Three proposed lower bounds for three attracting masses, 1, 2 and 9

In the 3D continuum (ħ = 1), three particles with masses 1, 2 and 9 have
H = p₁²/2 + p₂²/4 + p₃²/18 − 1/r₁₂ − 1/r₁₃ − 5/r₂₃.
E is the bottom of the spectrum at zero total momentum.
Test these claims.
(a) Give the pairs 1/4, 5/6 and 11/12 of their own relative kinetic energy, which divides their ground states by those numbers: E ≥ −(1/3)/(1/4) − 0.45/(5/6) − (225/11)/(11/12).
(b) Replace each −g/r by its tangent in r², −3g/(2d) + gr²/(2d³), with g/d³ = mᵢmⱼ. All six modes then have frequency √12, so E ≥ 3√12 − 1.5·(2^(1/3) + 9^(1/3) + 450^(1/3)).
(c) E is concave in the inverse masses and couplings, so they may be replaced by their means, 29/54 and 7/3. Hall and Post's bound then gives E ≥ −(9/8)·(7/3)²/(29/54).

Final and intermediate bounds are rounded outwards (lower ones down, upper ones up) unless marked otherwise, with their coefficients rounded in the safe direction. Gaps come from the printed bounds.

1. A trial state. Any state's mean energy bounds E from above. Put r₁₂ = x + y, r₁₃ = x + z, r₂₃ = y + z, with volume r₁₂r₁₃r₂₃ dx dy dz. For the weight exp(−αx − βy − γz), let Π = αβγ. In units of 1/Π³, the overlap (the integral of 1) is 2(α + β + γ)(αβ + αγ + βγ) − 4Π, and the integral of 1/r₁₂ is 2α²β² + (α + β + γ)Π. By parts, ψ = e^(−F) has ⟨p²⟩ = ⟨∇²F⟩/2. Take ψ = exp(−r₁₂/2 − r₁₃ − 13r₂₃/2).
ψ² has (α, β, γ) = (3, 14, 15), Π = 630 and overlap 2·32·297 − 4·630 = 16488. 1/r₁₂ gives 2·42² + 20160 = 23688, 1/r₁₃ gives 2·45² + 20160 = 24210 and 1/r₂₃ gives 2·210² + 20160 = 108360.
Then p₁² gives (1/2)·23688 + 24210 = 36054, p₂² gives (1/2)·23688 + (13/2)·108360 = 716184 and p₃² gives 24210 + (13/2)·108360 = 728550. The kinetic energy is (1/2)·36054 + (1/4)·716184 + (1/18)·728550 = 237548 and the net attraction is 23688 + 24210 + 5·108360 = 589698.
Multiplying the exponents by λ gives ⟨H⟩ ≤ 14.408λ² − 35.765λ. At λ ≈ 1.241, E ≤ −35.765²/(4·14.408) ≤ −22.19.

2. A bound that holds. Each of these momenta is conjugate to its pair's separation, and is squared using p₁ + p₂ + p₃ = 0:
k₁₂ = 0.96p₁ − p₂/25, k₁₂² = 0.96p₁² + p₂²/25 − 0.0384p₃²
k₁₃ = p₁, k₁₃² = p₁²
k₂₃ = 0.78p₂ − 0.22p₃, k₂₃² = −0.1716p₁² + 0.78p₂² + 0.22p₃²
The kinetic energy is at least 0.301k₁₂² + 0.263k₁₃² + 0.305k₂₃², term by term:
p₁²: 0.96·0.301 + 0.263 − 0.1716·0.305 ≤ 1/2
p₂²: 0.04·0.301 + 0.78·0.305 ≤ 1/4
p₃²: −0.0384·0.301 + 0.22·0.305 ≤ 1/18
As ak² − g/r ≥ −g²/(4a), E ≥ −(1/0.301 + 1/0.263 + 25/0.305)/4 ≥ −22.28.

3. The claims.
(a) comes to −24.19 (rounded down), and is sound. At zero total momentum the pairs' kinetic energies add up to the total with the weights (mᵢ + mⱼ)/12, which are 1/4, 5/6 and 11/12.
(b) comes to −6.12 (rounded down), and is false: the trial state lies at least 16.07 below it. −1/r is concave in r², so its tangents lie above it, and the number is an upper bound.
(c) comes to −11.41 (rounded down), and is false: the trial state lies at least 10.78 below it. Concavity runs the other way: the symmetric system is the mean of the six relabellings of this one, so its energy is at least E.

Result: −22.28 ≤ E ≤ −22.19. Relative to the trial state's total binding, 22.19, the gaps are 0.41% (shared kinetic energy) and 9.0% (claim (a)).